A screened interlayer exciton in a magnetic field

For layers 1 apart with screening length r₀ = 3, the attraction is modelled as v = ∫₀^∞ e^(−t) dt/√(r² + 1 + 9t²). In excitonic units the relative motion in the continuum plane has H = −½∇² + V, with V = −v + 0.00125r² for equal masses and zero pseudomomentum in a field B = 0.1. Enclose E, the third level with angular momentum m = 0.

Bounds are rounded outwards (lower ones down, upper ones up), and coefficients so as to lower each tangent and raise the parabola. Gaps and percentages come from the printed numbers.

Near 0, v ≈ 0.4943, and far out v ≈ 1/r − 9.5/r³. Since V ≥ −1/r, the Coulomb level with two nodes, n = 5/2, gives E ≥ −1²/(2·2.5²) = −2/25. V is convex in 1/r, so it lies above its tangent at r = 5.5, 0.0819 − 1.1/r. Hence E ≥ 0.0819 − 1.1²/(2·2.5²) ≥ −0.0149. V is concave in r², so it lies below the parabola −0.1482 + 0.001811r² that touches at r = 9. Its frequency is ω = √0.003622, so E ≤ −0.1482 + 5ω ≤ 0.1528.

Some values, each from the unrounded v:
r | r·v | V | tangent | parabola
0.2 | 0.0978 | −0.489 | −5.42 | −0.148
0.8 | 0.346 | −0.432 | −1.29 | −0.147
2 | 0.616 | −0.303 | −0.468 | −0.141
4 | 0.794 | −0.179 | −0.193 | −0.119
6 | 0.871 | −0.100 | −0.101 | −0.0830
8 | 0.912 | −0.0340 | −0.0556 | −0.0323
10 | 0.936 | 0.0314 | −0.0281 | 0.0329
20 | 0.979 | 0.451 | 0.0269 | 0.576
40 | 0.994 | 1.98 | 0.0544 | 2.75

Temple's E ≥ ⟨H⟩ − variance/(ρ − ⟨H⟩) needs a floor ρ under all but three levels of m = 0. The tangent at r = 7.4, with n = 7/2, gives 0.1874 − 1.783²/(2·3.5²) ≥ 0.0576, which is below E. Counting nodes in a staircase below V gives ρ = 0.221.

Lehmann's and Ritz's bounds from (1 + αr)exp(−αr), with a geometric sequence of α chosen afresh in each row. The moments (uncertified) are Ritz's, and the variance is that of the mixture with the highest Temple bound. Gaps are relative to the last ⟨v⟩.
functions | first α | ratio | ⟨r⟩ | ⟨v⟩ | variance | lower | upper | gap/⟨v⟩ | seconds, given the α
3 | 0.39 | 1.2 | 9.76 | 0.137 | 0.012 | 0.00 | 0.15 | 1.1 | 0.1
4 | 0.5 | 1.2 | 8.51 | 0.145 | 0.0034 | 0.086 | 0.119 | 0.23 | 0.06
5 | 0.5 | 1.2 | 8.80 | 0.139 | 0.0019 | 0.100 | 0.119 | 0.13 | 0.07
7 | 0.6 | 1.2 | 8.40 | 0.140 | 4.3e-4 | 0.1078 | 0.1117 | 0.028 | 0.09
10 | 0.4 | 1.2 | 8.25 | 0.141 | 3.3e-5 | 0.10963 | 0.10989 | 0.0018 | 0.1
14 | 0.3 | 1.2 | 8.25 | 0.141 | 1.1e-5 | 0.109771 | 0.109858 | 6.2e-4 | 0.2
19 | 0.2 | 1.2 | 8.25 | 0.141 | 7.7e-7 | 0.1098431 | 0.1098486 | 3.9e-5 | 0.3

So 0.1098431 ≤ E ≤ 0.1098486. Half of the variance comes from r < 8.2 with three functions, and from r < 11 with 19. Relative to ⟨v⟩, the earlier lower bounds fall short of the best upper one by 135% (Coulomb) and 88% (tangent).

Some low levels:
m, level | tangent | parabola | lower | upper
0, 1 | −0.2985 | −0.1839 | −0.22504 | −0.22503
1, 1 | −0.1113 | −0.0579 | −0.08290 | −0.08289
0, 2 | −0.1113 | 0.0235 | −0.02018 | −0.02017
2, 1 | −0.0149 | 0.0235 | 0.00866 | 0.00868
1, 2 | −0.0149 | 0.0911 | 0.05612 | 0.05614
0, 3 | −0.0149 | 0.1528 | 0.10984 | 0.10985
So 2p lies at least 0.0627 below 2s.